Adsorbed layer on the honeycomb lattice, with a hard core, V₅ and V₇

The infinite honeycomb lattice consists of the integer points (x, y) with x − y not divisible by 3, with metric R² = x² + xy + y². Each site has an occupation n = 0 or 1, and H = Σ V nᵢnⱼ, counting each pair once, with couplings labelled by symmetry class. No two particles may form a pair of class 1, 2, 3 or 4. The particles model adatoms on the threefold hollows of a close-packed layer, ignoring any lower symmetry of the substrate.

class | R² | example | pairs per site
1 | 1 | (1,0) to (0,1) | 3/2
2 | 3 | (2,0) to (0,1) | 3
3 | 4 | (−1,0) to (1,0) | 3/2
4 | 7 | (−2,0) to (0,1) | 3
5 | 9 | (−2,0) to (1,0) | 3
7 | 13 | (4,0) to (0,1) | 3

Bound the least energy per site E₀ at each coverage θ from 0 to close packing, for (V₅, V₇) = (2, −1).

With spatial averages θ = ⟨n⟩ and P = ⟨nᵢnⱼ⟩, the energy per site is E = 3V₅P₅ + 3V₇P₇. An inequality that holds in every state of a small cluster can be averaged over all the cluster's symmetry images. That makes it a linear constraint on these moments in any configuration, periodic or not. Below, a, b, c, … are the values on a cluster's sites, in order, and brackets give the classes of their pairs. Coexisting domains of two structures attain the chord between their points (θ, E). Kanamori's method proves a chord to be E₀ by writing E minus the chord as a sum of nonnegative terms.

For (2, −1), E = 6P₅ − 3P₇. A search of periodic cells suggests these structures, with moments (θ, P₅, P₇):
I: the empty lattice; (0, 0, 0); E = 0
II: particles only where 2x + 7y ≡ 1, 14 mod 36 (24-site cell); (1/12, 0, 1/24); E = −1/8
III: particles only at (1,−3), (−7,0), (4,0), (0,1), (2,4), (1,8), with periods (5,5), (9,−9) (60-site cell); (1/10, 0, 1/30); E = −1/10
IV: particles only at (0,1), with periods (2,2), (−2,4) (8-site 2×2 cell); (1/8, 0, 0); E = 0
V: particles only at (1,0), with periods (3,0), (0,3) (6-site √3×√3 cell); (1/6, 1/6, 0); E = 1

On the triangle a (1,−1), b (4,0), c (0,1) [ac excluded; ab, bc in class 7], the integer N = a−b+c has ⟨N⟩ = θ and ⟨N²⟩ = 3θ − 4P₇, so N(N−1) ≥ 0 gives L₁ = θ − 2P₇ ≥ 0.
Chord I–II is exact, as E + (3/2)θ = (3/2)L₁ + 6P₅ ≥ 0.
On the 14-site cluster a (1,−1), b (3,−1), c (1,0), d (2,0), e (4,0), f (−1,1), g (0,1), k (2,1), l (3,1), m (0,2), o (1,2), p (−1,3), r (1,3), s (0,4), add these lines, whose means follow the arrows:
  3(e + s) − (a + b + c + d + f + g + k + l + m + o + p + r) → −6θ
  ao + bm + cr + dp + fk + gl → 6P₅
  −3(ae + cs + eg + fs) → −12P₇
  al + ap + bf + br + fr + lp − 3(ds + em) → 0, in a further class 6, with R² = 12
  ar + bp + fl − 3es → 0, in a further class 8, with R² = 16
Over 59 allowed states the least sum is −1, so L₂ = 1 − 6θ + 6P₅ − 12P₇ ≥ 0.
Chord II–III is exact, as E − ((3/2)θ − 1/4) = (1/4)L₂ + (9/2)P₅ ≥ 0.
On a (2,−2), b (0,−1), c (1,−1), d (3,−1), e (−1,0), f (1,0), g (2,0), k (−1,1), l (0,1), m (2,1), o (0,2), p (1,2), add:
  e + p − (a + b + c + d + f + g + k + l + m + o) → −8θ
  ak + am + bd + bo + do + km − (cp + eg) → 4P₅
  −(ap + bp + de + em) → −4P₇
  ao + bm + dk − 3ep → 0, in class 6
Over 31 allowed states the least sum is −1, so L₃ = 1 − 8θ + 4P₅ − 4P₇ ≥ 0.
Chord III–IV is not proved: E − (4θ − 19/36) = (1/9)L₂ + (5/12)L₃ + (11/3)P₅ ≥ 0 falls 1/36 short, at moments (1/9, 0, 1/36) for which no structure was found.
On a (0,−1), b (1,−1), c (−1,0), d (1,0), e (2,0), f (−1,1), g (0,1), k (2,1), l (−2,2), m (0,2), add:
  −(a + b + c + d + e + f + g + m) → −8θ
  am + ce → 2P₅
  −kl → −P₇
Over 19 allowed states the least sum is −1, so L₄ = 1 − 8θ + 2P₅ − P₇ ≥ 0.
Chord IV–V is exact, as E − (24θ − 3) = 3L₄ ≥ 0.
On (−2,0), (1,0) [in class 5], L₅ = ⟨b(1−a)⟩ = θ − P₅ ≥ 0.
Also 1/6 − θ = (1/6)L₄ + (1/3)L₅ + (1/6)P₇, so V is close-packed.

So at chemical potential μ the ground state has θ = 1/12 for −3/2 < μ < 3/2. This leaves out the structures next to an unproved chord. A linear program at fixed θ also bounds E₀, starting from the range that the one-site moment leaves each term alone (Fréchet's inequalities). The table gives its bound at the θ of II, III, IV and V as larger clusters are admitted, and the worst gap there, relative to |E| = 1 of V.

θ | 1/12 | 1/10 | 1/8 | 1/6 | gap
each term alone (Fréchet) | −1/4 | −3/10 | −3/8 | −1/2 | 150%
plus L on ≤ 3 sites | −1/8 | −3/20 | −3/16 | −1/4 | 125%
plus L on ≤ 10 sites | −1/8 | −3/20 | 0 | 1 | 5.0%
plus L on ≤ 12 sites | −1/8 | −3/20 | 0 | 1 | 5.0%
plus L on ≤ 14 sites | −1/8 | −1/10 | 0 | 1 | 0

The searches whose results were kept took 1 s, with candidate clusters and inequalities already listed.